A lower bound on the ¹P° energy of Sr³²⁺ from three moments of the distance between electrons

In Sr³²⁺, N = 6 electrons move around a fixed nucleus of charge Z = 38. In atomic units their nonrelativistic Hamiltonian is H = Σ h_i + Σ 1/r_ij, with h = −½∇² − Z/r and the second sum over the 15 pairs. We bound E, the lowest energy with total spin S = 0, orbital angular momentum L = 1 and odd parity, in the continuum and not just in a basis set. H conserves those and the z components of S and L, so we fix them all. States and levels of H always mean those of this sector. Working is shown rounded, but the final bounds have been verified in interval arithmetic from the exact integrals. Bounds on E are rounded outwards, and the windows between them come from the printed numbers. Some other working uses unrounded values, so its last digits may not match, and a number printed as zero may only be small.

Shells and pairs
The levels of h are −Z²/2n², which is −722 for the K shell (1s) and −180.5 for the L shell (2s and 2p). Call everything orthogonal to them external, or X. There h ≥ −Z²/18 = −80.2. The lowest occupation of the shells is K²L⁴, with a one-electron energy of −(3/2)Z² = −2166. Its only ¹P° term comes from the configuration 1s² 2s 2p³.

The mean of any function of r₁₂ in a pair state is a combination of the direct and exchange radial integrals F^k and G^k of its k-th Legendre component. For Z = 1 these are:
integral | r₁₂ | 1/r₁₂ | 1/r₁₂²
F⁰(1s,1s) | 35/16 | 5/8 | 2/3
F⁰(1s,2s) | 1007/162 | 17/81 | 0.09007
G⁰(1s,2s) | −896/19683 | 16/729 | 512/10935
F⁰(1s,2p) | 2549/486 | 59/243 | 0.08833
G¹(1s,2p) | −896/2187 | 112/2187 | 256/3645
F⁰(2s,2s) | 2167/256 | 77/512 | 4/105
F⁰(2s,2p) | 2001/256 | 83/512 | 17/420
G¹(2s,2p) | −837/256 | 45/512 | 3/56
F⁰(2p,2p) | 1815/256 | 93/512 | 11/210
F²(2p,2p) | −165/256 | 45/512 | 2/21

They scale as 1/Z, Z and Z². Here are the pair states at Z = 38, with the mean number of pairs that the ¹P° term has in each.
pair | number | integrals | ⟨r₁₂⟩ | ⟨1/r₁₂⟩ | ⟨1/r₁₂²⟩
1s² ¹S | 1 | F⁰ | 0.05757 | 23.75 | 962.7
1s2s ¹S | 1/2 | F⁰ + G⁰ | 0.1624 | 8.809 | 197.7
1s2s ³S | 3/2 | F⁰ − G⁰ | 0.1648 | 7.141 | 62.45
1s2p ¹P° | 3/2 | F⁰ + (1/3)G¹ | 0.1344 | 9.875 | 161.4
1s2p ³P° | 9/2 | F⁰ − (1/3)G¹ | 0.1416 | 8.578 | 93.74
2s² ¹S | 0 | F⁰ | 0.2228 | 5.715 | 55.01
2s2p ¹P° | 3/2 | F⁰ + (1/3)G¹ | 0.1770 | 7.273 | 84.23
2s2p ³P° | 3/2 | F⁰ − (1/3)G¹ | 0.2344 | 5.047 | 32.66
2p² ¹S | 2/3 | F⁰ + (2/5)F² | 0.1798 | 8.238 | 130.6
2p² ³P | 3/2 | F⁰ − (1/5)F² | 0.1900 | 6.234 | 48.13
2p² ¹D | 5/6 | F⁰ + (1/25)F² | 0.1859 | 7.036 | 81.14
The pairs 2s² ¹S and 2p² ¹S have the same symmetry. The element between them, −G¹(2s,2p)/√3, is 0.04968 for r₁₂ and −1.928 for 1/r₁₂.

The upper bound
Summed over the pairs, the repulsion is 23.75 + (1/2)·8.809 + (3/2)·7.141 + (3/2)·9.875 + (9/2)·8.578 + (3/2)·7.273 + (3/2)·5.047 + (2/3)·8.238 + (3/2)·6.234 + (5/6)·7.036 = 131.5, so the hydrogenic state has the energy −2034.5. With Z − q in place of Z in its orbitals, it has −(3/2)(Z² − q²) + 3.460(Z − q). That is least at q = 1.15, and gives E ≤ −2036.5. Hydrogenic orbitals with the separate charges 37.6 for 1s, 36.3 for 2s and 35.4 for 2p, made orthogonal in order of n, give E ≤ −2037.9.

A first lower bound
Bazley's inequality says that 1/r₁₂ ≥ Π(Π r₁₂ Π)⁻¹Π for any projector Π on pair states. For each pair we may choose Π according to where the other electrons are, since that commutes with everything that acts on the pair. Take Π to project on the KK, KL or LL pair states, whichever makes the number of K electrons 2. The resulting Hamiltonian conserves the occupation of the shells. With two K electrons, each pair within the K and L shells keeps a repulsion of 1/⟨r₁₂⟩. The exception is 2s² ¹S with 2p² ¹S, whose 2 × 2 matrix has to be inverted. That gives them 4.784 and 5.927, with −1.322 between them. All other pairs keep nothing.

In K²L⁴ the repulsion kept is 17.37 + (1/2)·6.158 + (3/2)·6.069 + (3/2)·7.439 + (9/2)·7.061 + (3/2)·5.649 + (3/2)·4.267 + (2/3)·5.927 + (3/2)·5.264 + (5/6)·5.379 = 103.7, which gives an energy of −2062.3. In K²L³X, the K and L electrons must have spin 1/2. Of such terms, 1s² 2s² 2p with 1s² 2p³ ²P° keeps the least repulsion, 17.37 + 6.158 + 3·6.069 + (1/2)·7.439 + (3/2)·7.061 + 4.784 + (1/2)·5.649 + (3/2)·4.267 = 70.1 in 1s² 2s² 2p, likewise 76.6 in 1s² 2p³, and −1.1 between them. The lower eigenvalue of that matrix is 69.9. In the same way, each other occupation that occurs in the sector has a floor under its energy.
occupation | one-electron energy ≥ | lowest term | repulsion kept | floor
K²L³X | −2065.7 | 1s² 2s² 2p with 1s² 2p³ ²P° | 69.9 | −1995.8
K²L²X² | −1965.4 | 1s² 2s² with 1s² 2p² ¹S | 46.2 | −1919.2
KL⁵ | −1624.5 | – | 0 | −1624.5
KL⁴X | −1524.2 | – | 0 | −1524.2
KL³X² | −1423.9 | – | 0 | −1423.9
L⁶ | −1083.0 | – | 0 | −1083.0
L⁵X | −982.7 | – | 0 | −982.7
L⁴X² | −882.4 | – | 0 | −882.4
Of the remaining occupations that symmetry doesn't rule out, K²LX³ has the lowest floor, −1835.6.
Every floor is higher, so E ≥ −2062.4.

Spending the spare energy
The other occupations have energy to spare, and we can trade it for more repulsion in the lowest one. Write V = 1/r₁₂, W = Π(Π r₁₂ Π)⁻¹Π and Q = 1 − Π. Bazley's inequality loses Δ = ΠVΠ − W. For any operator Y, expanding (1 − r₁₂Y)†V(1 − r₁₂Y) ≥ 0 gives V ≥ Y + Y† − Y†r₁₂Y. With Y = (1 − τ)W + τVΠ, that is V ≥ ΠVΠ − (1 − τ)²Δ + τ(QVΠ + ΠVQ). The last term takes the pair out of Π, and we remove it by completing a square with any κ > 0:
V ≥ ΠVΠ − (1 − τ)²Δ − τ²σ²/κ − κQ, where σ² = ΠV²Π − (ΠVΠ)².
The best τ is Δκ/(Δκ + σ²), which recovers τΔ. In return, a pair that is outside Π now attracts with strength κ. We use this only where the other electrons' shells are those of K²L⁴ less a pair in Π, with its own κ and τ for KK, KL and LL pairs, and keep Bazley's inequality elsewhere.

For example, 1s2p ³P° has Δ = 8.578 − 1/0.1416 = 1.52 and σ² = 93.74 − 8.578² = 20.2. For small κ a class of pairs recovers about κΔ²/σ². Summed over the pairs:
pairs | Δ | σ² | Δ²/σ²
KK | 6.38 | 399 | 0.10
KL | 13.4 | 264 | 0.68
LL | 7.98 | 137 | 0.46

Each other occupation pays for every pair whose removal leaves the same shells as removing a pair from K²L⁴. Its spare energy, the height of its floor above −2062.3, has to cover both that payment and the gain in the bound.
occupation | spare energy | payment
K²L³X | 66.5 | 2κ_KL + 3κ_LL
K²L²X² | 143.1 | κ_LL
KL⁵ | 437.8 | 5κ_KK + 10κ_KL
KL⁴X | 538.1 | κ_KK + 4κ_KL
KL³X² | 638.4 | κ_KL
L⁶ | 979.3 | 15κ_KK
L⁵X | 1080 | 5κ_KK
L⁴X² | 1180 | κ_KK

The occupation with the least to spare for each payment is K²L³X. A unit of its spare energy buys at first 0.68/2 = 0.34 from KL pairs or 0.46/3 = 0.15 from LL pairs. It pays nothing for KK pairs, so only the other occupations limit κ_KK. We optimize the prices in several forms, to two digits, and note which occupation has the least left over.
form | κ_KK | κ_KL | κ_LL | least left over | gain
all equal | 11 | 11 | 11 | K²L³X | 8.9
only KK pairs | 65 | 0 | 0 | L⁶ | 3.3
only KK and KL pairs | 29 | 28 | 0 | K²L³X | 9.9
only KK and LL pairs | 64 | 0 | 19 | K²L³X | 7.4
all free | 53 | 16 | 7.6 | K²L³X | 11.4

The proof
KK pairs: σ²/κ is 399/53 = 7.52, so take τ = 0.46 ≈ 6.38/(6.38 + 7.52). The loss is 0.54²·6.38 + 0.46²·7.52 = 3.45.
KL pairs: σ²/κ is 264/16 = 16.5, so take τ = 0.45 ≈ 13.4/(13.4 + 16.5). The loss is 0.55²·13.4 + 0.45²·16.5 = 7.39.
LL pairs: σ²/κ is 137/7.6 = 18.1, so take τ = 0.31 ≈ 7.98/(7.98 + 18.1). The loss is 0.69²·7.98 + 0.31²·18.1 = 5.54.
So K²L⁴ keeps a repulsion of 131.5 − 16.4 = 115.1, for an energy of −2050.9. After paying, the lowest other floors are −1995.8 − 2·16 − 3·7.6 = −2050.6 for K²L³X, −1624.5 − 5·53 − 10·16 = −2049.5 for KL⁵ and −1919.2 − 7.6 = −1926.8 for K²L²X².

Result
−2051.0 ≤ E ≤ −2037.9. The window of 13.1 is 10% of the hydrogenic state's repulsion, where Bazley's inequality alone left 24.5.